Sums of squares for a spin-½ chain with XXZ, ZXX, XZ, ZX and X terms

Each site n ∈ ℤ has a spin ½, with Pauli matrices Xₙ, Yₙ, Zₙ, and

H = Σₙ [XₙXₙ₊₁Zₙ₊₂ + ZₙXₙ₊₁Xₙ₊₂ + 0.5 (XₙZₙ₊₁ + ZₙXₙ₊₁) − Xₙ].

Bound the ground-state energy per site, e, by writing H as a constant plus squares.

Bounds are rounded outwards (lower ones down, upper ones up), but values after ≈ are rounded to the nearest. Gaps come from the printed numbers, unless stated otherwise.

Term by term, e ≥ −4. Anticommuting terms do better, with a term shared among its translates where that helps: (0.5X₁Z₂ − X₂)² = 1.25, (0.5Z₁X₂X₃ + 0.5Z₂X₃X₄ + 0.5Z₃X₄)² = 0.75 and ((1/3)X₁X₂Z₃ + (1/3)X₂X₃Z₄ + (1/3)X₃X₄Z₅)² = 1/3, so e ≥ −√1.25 − √0.75 − √(1/3) ≥ −2.562.

A square A†A has a nonnegative mean, and a Pauli string's lies in [−1, 1]. Write ≃ for equality once summed over translates.
A = 6 − 2X₃ + Z₃ − iY₄ + 3X₃Z₄ + 3X₁X₂Z₃ + 2X₃X₄Z₅ has A†A = 64 − 24X₃ + 12Z₃ − 12Z₄ + 6X₁X₂ − 6X₃X₄ + 36X₃Z₄ − 8X₄Z₅ + 36X₁X₂Z₃ + 24X₃X₄Z₅ + 4X₃Z₄Z₅ ≃ 64 − 24X₁ + 28X₁Z₂ + 60X₁X₂Z₃ + 4X₁Z₂Z₃.
B = 6 − iY₂ − 3X₃ + Z₃ + 2Z₂X₃ + Z₃X₄ + 2Z₁X₂X₃ + 2Z₃X₄X₅ has B†B = 60 − 12Z₂ − 36X₃ + 12Z₃ + 2X₄ + 4X₅ − 12Z₁X₂ − 4X₂X₃ + 24Z₂X₃ + 12Z₃X₄ + 4X₄X₅ + 24Z₁X₂X₃ + 4Z₁Z₂X₃ + 24Z₃X₄X₅ ≃ 60 − 30X₁ + 24Z₁X₂ + 48Z₁X₂X₃ + 4Z₁Z₂X₃.
The summand of H is then ≃ (1/60) A†A + (1/50) B†B − 34/15 + (1/30) X₁Z₂ + (1/50) Z₁X₂ − (1/15) X₁Z₂Z₃ + (1/25) Z₁X₂X₃ − (2/25) Z₁Z₂X₃, so e ≥ −188/75 ≈ −2.5067, after subtracting the sizes of the leftover strings.

A better choice:
C = 10 + iY₂ − 4X₃ + 2Z₃ − 2iY₄ + 5X₃Z₄ + 5X₁X₂Z₃ + 3X₃X₄Z₅ has C†C = 184 − 80X₃ + 40Z₃ − 40Z₄ + 20X₁X₂ − 20X₃X₄ + 100X₃Z₄ − 24X₄Z₅ − 4Y₂Y₄ + 100X₁X₂Z₃ − 10X₁Z₂Z₃ + 60X₃X₄Z₅ + 12X₃Z₄Z₅ ≃ 184 − 80X₁ + 76X₁Z₂ − 4Y₁Y₃ + 160X₁X₂Z₃ + 2X₁Z₂Z₃.
D = 3 − X₁ + iY₂ + 2X₁X₂Z₃ + 2Z₁X₂X₃ has D†D = 19 − 6X₁ − 4X₂Z₃ + 8Y₁Y₃ + 12X₁X₂Z₃ − 4X₁Z₂Z₃ + 12Z₁X₂X₃ − 4Z₁Z₂X₃ ≃ 19 − 6X₁ − 4X₁Z₂ + 8Y₁Y₃ + 12X₁X₂Z₃ − 4X₁Z₂Z₃ + 12Z₁X₂X₃ − 4Z₁Z₂X₃.
E = 10 − 2iY₂ − 4X₃ + 2Z₃ + iY₄ + 5Z₂X₃ + 3Z₁X₂X₃ + 5Z₃X₄X₅ has E†E = 184 − 40Z₂ − 80X₃ + 40Z₃ − 24Z₁X₂ − 20X₂X₃ + 100Z₂X₃ + 20X₄X₅ − 4Y₂Y₄ + 60Z₁X₂X₃ + 12Z₁Z₂X₃ + 100Z₃X₄X₅ − 10Z₃Z₄X₅ ≃ 184 − 80X₁ + 76Z₁X₂ − 4Y₁Y₃ + 160Z₁X₂X₃ + 2Z₁Z₂X₃.
The summand of H is then ≃ (1/166) C†C + (1/332) D†D + (1/166) E†E − 755/332 − (3/166) X₁ + (9/166) X₁Z₂ + (7/166) Z₁X₂ + (2/83) Y₁Y₃, so e ≥ −755/332 − 3/166 − 9/166 − 7/166 − 2/83 = −801/332 ≈ −2.4127.

Matrix-product states of bond dimension χ give e ≤ −2.207 (χ = 2), −2.2287 (χ = 4) and −2.2291 (χ = 8 to 32). From its unrounded means, the best has ⟨C†C⟩ = 7.5, ⟨D†D⟩ = 4.9 and ⟨E†E⟩ = 7.5. With their weights these contribute 0.045 + 0.015 + 0.045 = 0.105 to its excess of about 0.184 over −801/332, and the leftover strings the rest. The best product state found has −2.0618, which puts the correlation energy at about 0.1673. Gaps to −2.2291 below are fractions of that.

A semidefinite program finds the best squares built from all strings, of limited length, in a window of sites, with leftover terms of H bounded by their size:

most factors | most sites spanned | window | strings | e ≥ | gap | time
1 | 1 | 4 | 13 | −3.372 | 683% | 0.02 s
1 | 1 | 12 | 37 | −3.368 | 681% | 0.03 s
2 | 2 | 4 | 40 | −2.335 | 63% | 0.04 s
2 | 2 | 10 | 112 | −2.268 | 23% | 0.4 s
2 | 3 | 6 | 100 | −2.241 | 7.1% | 0.2 s
3 | 3 | 4 | 112 | −2.299 | 42% | 0.2 s
3 | 3 | 6 | 208 | −2.2390 | 5.9% | 3 s
2 | 3 | 10 | 184 | −2.2325 | 2.0% | 3 s

So −2.2325 ≤ e ≤ −2.2291. The lower bound comes from the row (2, 3, 10), by a separate certificate that is not printed. The row (2, 3, 6) falls from −2.241 to −2.243 when the squares may not use Xₙ anywhere, −2.242 without ZₙXₙ₊₁, −2.242 without XₙZₙ₊₁, −2.242 without YₙXₙ₊₁ and −2.242 without XₙYₙ₊₁. Dropping Zₙ, Yₙ or XₙXₙ₊₁ alone widens its unrounded gap by under 6%. Other strings, which it uses no more than these, were not tested.

uncertified mean | best row's optimum | trial state
XₙXₙ₊₁Zₙ₊₂ | −0.472 | −0.466
ZₙXₙ₊₁Xₙ₊₂ | −0.472 | −0.466
XₙZₙ₊₁ | −0.507 | −0.509
ZₙXₙ₊₁ | −0.507 | −0.509
Xₙ | 0.782 | 0.788
YₙYₙ₊₂ | 0.129 | 0.123
XₙZₙ₊₁Zₙ₊₂ | 0.154 | 0.157
ZₙZₙ₊₁Xₙ₊₂ | 0.154 | 0.157